A quantum dot of 19 unit cubes in four layers

Layer 1:
· · · · ·
· · · · ·
· · · A ·
· · · · ·

Layer 2:
· · · · ·
· · · · ·
· · · B ·
C D E · ·

Layer 3:
· · F G ·
· · H I ·
· J K L M
· · N · ·

Layer 4:
· · O · ·
· · P · ·
Q R S · ·
· · · · ·

Layers are stacked along z, with x to the right and y up the page. Bound the lowest eigenvalue λ of the continuum −∇² in the union of A to S, with ψ = 0 on its surface. Is the seven-point finite-difference eigenvalue a bound here?

Bounds are rounded outwards (lower ones down, upper ones up). Gaps come from the printed bounds.

Enlarging the dot lowers λ, so the enclosing 5×4×4 box gives λ ≥ π²(1/25 + 1/16 + 1/16) ≥ 1.628. The ball of the same volume 19, with a radius just under 1.6554, lies lower too (Faber–Krahn), so λ ≥ π²/1.6554² ≥ 3.601. Along a wall-to-wall chord of length ℓ, the kinetic energy is at least π²/ℓ² per unit probability. Summed over the axis-parallel chords through a point, 1/ℓ² is 1/16 + 1/9 + 1/9 = 41/144 in L; 1/16 + 1/16 + 1/4 = 3/8 in K; 1/9 + 1/9 + 1/4 = 17/36 in S; 1/16 + 1/4 + 1/4 = 9/16 in F and H; 1/16 + 1/4 + 1 = 21/16 in J and N; 1/9 + 1/4 + 1 = 49/36 in E, G, I, O, P and R; and no less in A, B, C, D, M and Q. So λ ≥ 41π²/144 ≥ 2.810.

A plane section, which costs at least its own lowest level (certified separately), can replace two of the chords. Each cube then pays for its section and for the chord normal to it.

normal | sections and their lower bounds | a cheapest cube | λ ≥
x | EFHKNOPS 3.49; ABGIL 9.18; JR 12.33; C, D, M, Q 19.73 | K: 3.49 + π²/16 | 4.10
y | ABJKLMQRS 4.46; CDEN 9.35; FGO, HIP 9.58 | K: 4.46 + π²/16 | 5.07
z | FGHIJKLMN 3.27; OPQRS 9.18; CDE 10.96; A, B 19.73 | L: 3.27 + π²/9 | 4.36

The inscribed 2×3×1 box FGHIKL gives λ ≤ 49π²/36 ≤ 13.44. A better trial state mixes the normalized ground states of four boxes, each extended by zero: u₁ on FGHIKL (2×3×1, level 13.44), u₂ on FHKOPS (1×3×2, level 13.44), u₃ on JKRS (2×1×2, level 14.81) and u₄ on FHKN (1×4×1, level 20.36). Where they overlap, (∫uᵢuⱼ, ∫∇uᵢ·∇uⱼ) is (0.360, 2.18) for u₁u₂; (0.0684, 0.0751) for u₁u₃; (0.535, 6.92) for u₁u₄ and u₂u₄; (0.214, 1.30) for u₂u₃; (0.209, 1.15) for u₃u₄. These are rounded to the safe side, and ψ = 5u₁ + 5u₂ + 2u₃ − u₄ has ∫ψ² ≥ 67.112 and ∫|∇ψ|² ≤ 745.102, so λ ≤ 11.11.

Hersch's method gives each shared face its own number p, and adds p∫ψ² over that face to the energy on one side and −p∫ψ² on the other, which changes nothing in total. Each cube then separates into intervals with these Robin coefficients at their ends (∞ at walls), and λ is at least the lowest cube's level. The table gives each interval's two coefficients and its ground state, with rounded constants and coordinates measured within the cube, and adds up the exact levels, each rounded down.

cube | x ends: ground state | y | z | level ≥
A | (∞, ∞): sin(πx) | (∞, ∞): sin(πy) | (∞, −3.3): sinh(3.29z) | 9.86 + 9.86 − 10.83 = 8.89
B | (∞, ∞): sin(πx) | (∞, ∞): sin(πy) | (3.3, −3.3): exp(3.3z) | 9.86 + 9.86 − 10.89 = 8.83
C | (∞, −3.3): sinh(3.29x) | (∞, ∞): sin(πy) | (∞, ∞): sin(πz) | −10.83 + 9.86 + 9.86 = 8.89
D | (3.3, −3.3): exp(3.3x) | (∞, ∞): sin(πy) | (∞, ∞): sin(πz) | −10.89 + 9.86 + 9.86 = 8.83
E | (3.3, ∞): sin(2.49(1−x)) | (∞, ∞): sin(πy) | (∞, −2.7): sinh(2.67z) | 6.22 + 9.86 − 7.16 = 8.92
F | (∞, 1.3): sin(2.12x) | (−1.1, ∞): sinh(0.553(1−y)) | (∞, 1.3): sin(2.12z) | 4.49 − 0.31 + 4.49 = 8.67
G | (−1.3, ∞): sinh(0.978(1−x)) | (−1, ∞): (1−y) | (∞, ∞): sin(πz) | −0.96 + 9.86 = 8.90
H | (∞, 1.3): sin(2.12x) | (−0.6, 1.1): sinh(0.371(1−y) + 0.35) | (∞, 1.2): sin(2.09z) | 4.49 − 0.14 + 4.37 = 8.72
I | (−1.3, ∞): sinh(0.978(1−x)) | (−0.6, 1): sinh(0.420(1−y) + 0.45) | (∞, ∞): sin(πz) | −0.96 − 0.18 + 9.86 = 8.72
J | (∞, −2): sinh(1.92x) | (∞, ∞): sin(πy) | (∞, 0): sin(πz/2) | −3.67 + 9.86 + 2.46 = 8.65
K | (2, 1.1): cos(1.54x − 0.92) | (2.6, 0.6): sin(1.45y + 0.51) | (∞, 1.1): sin(2.06z) | 2.36 + 2.11 + 4.24 = 8.71
L | (−1.1, 3.3): sinh(0.918(1−x) + 0.29) | (∞, 0.6): sin(1.88y) | (3.3, ∞): sin(2.49(1−z)) | −0.85 + 3.53 + 6.22 = 8.90
M | (−3.3, ∞): sinh(3.29(1−x)) | (∞, ∞): sin(πy) | (∞, ∞): sin(πz) | −10.83 + 9.86 + 9.86 = 8.89
N | (∞, ∞): sin(πx) | (∞, −2.6): sinh(2.57y) | (2.7, ∞): sin(2.41(1−z)) | 9.86 − 6.61 + 5.81 = 9.06
O | (∞, ∞): sin(πx) | (−1, ∞): (1−y) | (−1.3, ∞): sinh(0.978(1−z)) | 9.86 − 0.96 = 8.90
P | (∞, ∞): sin(πx) | (−0.8, 1): sinh(0.751(1−y) + 0.97) | (−1.2, ∞): sinh(0.790(1−z)) | 9.86 − 0.57 − 0.63 = 8.66
Q | (∞, −3.3): sinh(3.29x) | (∞, ∞): sin(πy) | (∞, ∞): sin(πz) | −10.83 + 9.86 + 9.86 = 8.89
R | (3.3, −1.9): sinh(1.88x + 0.65) | (∞, ∞): sin(πy) | (0, ∞): cos(πz/2) | −3.52 + 9.86 + 2.46 = 8.80
S | (1.9, ∞): sin(2.27(1−x)) | (∞, 0.8): sin(1.96y) | (−1.1, ∞): sinh(0.553(1−z)) | 5.14 + 3.83 − 0.31 = 8.66

Hence λ ≥ 8.65, set by J, which beats the planes' 5.07. Subdividing tightens this. Each row below uses the optimal p on its grid for the lower bound, and Rayleigh–Ritz with piecewise triquadratic functions for the upper one. Graded parts grow as 1:3:5 from both ends.

parts per side | numbers p | functions | lower | upper | gap/upper | time
1 | 23 | 47 | 8.74 | 10.24 | 15% | 10 ms
2 equal | 320 | 735 | 9.14 | 10.04 | 9.0% | 60 ms
4 equal | 3104 | 7679 | 9.51 | 9.95 | 4.4% | 0.7 s
4 graded | 3104 | 7679 | 9.62 | 9.92 | 3.0% | 0.7 s
6 graded | 11088 | 28127 | 9.74 | 9.90 | 1.6% | 5.2 s

On a box, the seven-point Laplacian always underestimates λ. On this region it gives, in floating point:

spacing | inner points | eigenvalue | verdict
1/2 | 47 | 9.84 | inside the enclosure
1/3 | 254 | 10.11 | too high
1/4 | 735 | 10.12 | too high
1/6 | 2975 | 10.08 | too high
1/8 | 7679 | 10.03 | too high

So it is not a lower bound here.